A moment hierarchy for Cr₁₂ as a square cupola

All 12 sites are Cr³⁺ (s = 3/2). H = Σ J Sᵢ·Sⱼ over 20 bonds (model values, cm⁻¹):
J = 20 on 1–9, 2–9, 3–10, 4–10, 5–11, 6–11, 7–12, 8–12, 9–10, 9–12, 10–11, 11–12
J = 4 on 1–2, 1–8, 2–3, 3–4, 4–5, 5–6, 6–7, 7–8
It has 1.7×10⁷ states and 8 site symmetries. Enclose its ground-state energy E₀.

Bounds are rounded outwards (lower ones down, upper ones up). Gaps and percentages come from the printed bounds.

Luttinger–Tisza. As a matrix, J + diag(μ) ⪰ 0 for μ = 20 on {1…8} and 80 on {9,10,11,12}. Then H + ½Σ μSᵢ² is a sum of squares, and E₀ ≥ −½Σ μ s(s+1) = −½(8×20×3.75 + 4×80×3.75) ≥ −900.00. With s² instead, unentangled states have ⟨H⟩ ≥ −540.00.

Or split H into solvable pieces and their symmetry images, and add up the minima. S(A) sums the spins on the sites A:
  10 S₉·S(1,2,10,12) ≥ −10×(3/2)×(6 + 1) = −105; likewise S₁₀·S(3,4,9,11), S₁₁·S(5,6,10,12) and S₁₂·S(7,8,9,11)
  2 S₁·S(8,9) ≥ −2×(3/2)×(3 + 1) = −12 [8 images]
  2 S(1,2,9)² ≥ 2×(1/2)×(3/2) = 1.5; likewise S(3,4,10)², S(5,6,11)² and S(7,8,12)²
  4 S₉·S(1,2) ≥ −4×(3/2)×(3 + 1) = −24; likewise S₁₀·S(3,4), S₁₁·S(5,6) and S₁₂·S(7,8)
Pairs in several pieces get their full J: 2×2 = 4 on 1–8; 10 + 2×4 + 2 = 20 on 1–9; 2×10 = 20 on 9–10 (and pairs equivalent by symmetry). Subtract the squares' s(s+1) terms, 24×3.75 = 90. So E₀ ≥ −4×105 − 8×12 + 4×1.5 − 4×24 − 90 = −696. Luttinger–Tisza's optimum would make 10 S₉·S(1,2,10,12) ≈ −150, below its minimum.

From above, couple spins of sizes a and b to c (a ⊗ b → c), step by step. In a coupled state Sᵢ acts as gᵢS(A) (projection theorem), with g = 1 at first. Joining A to B adds the energy K times the product S(A)·S(B), where K = Σ J gᵢgⱼ over the bonds between them:
  Align S(1,2,5,6,10) to 15/2: g = 1/5, inner bonds 2×4×2.25 = 18.
  Align S(3,4) to 3: g = 1/2, inner bonds 4×2.25 = 9.
  Align S(7,8,9,11) to 6: g = 1/4, inner bonds 4×2.25 = 9.
  S(7,8,9,11) with S₁₂, 6 ⊗ 3/2 → 9/2: product (24.75 − 42 − 3.75)/2 = −10.5, K = 4×20×(1/4) = 20, energy −210; g scales by (42 − 10.5)/24.75 = 14/11 and −3/11.
  S(3,4) with S(7,8,9,11,12), 3 ⊗ 9/2 → 15/2: product (63.75 − 12 − 24.75)/2 = 13.5, K = 0, energy 0; g scales by (12 + 13.5)/63.75 = 2/5 and 3/5.
  S(1,2,5,6,10) with S(3,4,7,8,9,11,12), 15/2 ⊗ 15/2 → 0: product (0 − 63.75 − 63.75)/2 = −63.75, K = 2×4×(21/110)×(1/5) + 6×20×(21/110)×(1/5) + 2×4×(1/5)×(1/5) + 2×20×(1/5)×(1/5) = 1872/275, energy −23868/55.
So E₀ ≤ 18 + 2×9 − 210 − 23868/55 = −33438/55, with S = 0.

Matrix-product states of spin 0 keeping 10, 30, 100 and 300 multiplets (3 s) certify E₀ ≤ −632.92, −634.04, −634.09 and −634.09. From below, minimize ⟨H⟩ over moments that obey ⟨O†O⟩ ≥ 0 for O in a growing span of operators, and two commutator conditions that any ground state meets. Quadratics are Sᵢ·Sⱼ, Sᵢ×Sⱼ and the symmetric traceless tensors SᵢᵃSⱼᵇ (also with i = j). Gaps are relative to the best trial energy, −634.09:
  the identity and the 12 spins, which is Luttinger–Tisza with the best μ (12 moments, <0.1 s): E₀ ≥ −900.00, gap 42%
  + quadratics on the 20 bonds (123 moments, 0.1 s): E₀ ≥ −641.04, gap 1.1%
  + quadratics on 46 pairs within distance 2 (296 moments, 0.3 s): E₀ ≥ −636.19, gap 0.33%
  + quadratics on all 66 pairs (321 moments, 0.5 s): E₀ ≥ −635.63, gap 0.24%
  + ⟨[H, Sᵢ·Sⱼ×Sₖ]⟩ = 0 (321 moments, 0.4 s): E₀ ≥ −635.61, gap 0.24%
  + ⟨[O†, [H, O]]⟩ ≥ 0 (321 moments, 1 s): E₀ ≥ −635.23, gap 0.18%
  + Sᵢ(Sⱼ·Sₖ) and Sᵢ·Sⱼ×Sₖ on connected sites (1626 moments, 5 s): E₀ ≥ −634.22, gap 0.021%
So −52.852 ≤ E₀/12 ≤ −52.840. Entanglement gains at least −540 + 634.09 = 94.09 cm⁻¹, and the enclosure's width, 0.13, is 0.14% of that.

The quadratics gain 264.37 in reaching −635.63. That bound falls to −655.82 (8% of the gain lost) without Sᵢ·Sⱼ, falls to −770.39 (51% of the gain lost) without Sᵢ×Sⱼ and barely changes without the tensors.

Uncertified mean ⟨Sᵢ·Sⱼ⟩ in the last relaxation (trial state in brackets), for 52 of the 66 pairs:
  distance 1: 2.19 (2.20) on 4 pairs like 1–2, −2.72 (−2.72) on 4 pairs like 1–8, −2.75 (−2.75) on 8 pairs like 1–9, −2.33 (−2.33) on 4 pairs like 9–10
  distance 2: −2.27 (−2.27) on 8 pairs like 1–3, 2.06 (2.07) on 8 pairs like 1–10, 2.16 (2.16) on 8 pairs like 1–12
  distance 3: −2.23 (−2.24) on 4 pairs like 1–4
  distance 4: 2.03 (2.04) on 4 pairs like 1–5
The pieces' gap of 9.8% arises as the trial state's unrounded correlations give 10 S₉·S(1,2,10,12) ≈ −101.5 against −105, 2 S₁·S(8,9) ≈ −10.9 against −12, 2 S(1,2,9)² ≈ 9.3 against 1.5 and 4 S₉·S(1,2) ≈ −22.0 against −24.

With ⟨H⟩ at most the trial energy, quadratics and commutators certify that in any ground state ⟨Sᵢ·Sⱼ⟩, averaged over the 4 pairs like 1–2, is in [2.1, 2.22], out of [−3.75, 2.25]. Likewise S(S+1) ≤ 0.9, so the total spin is 0.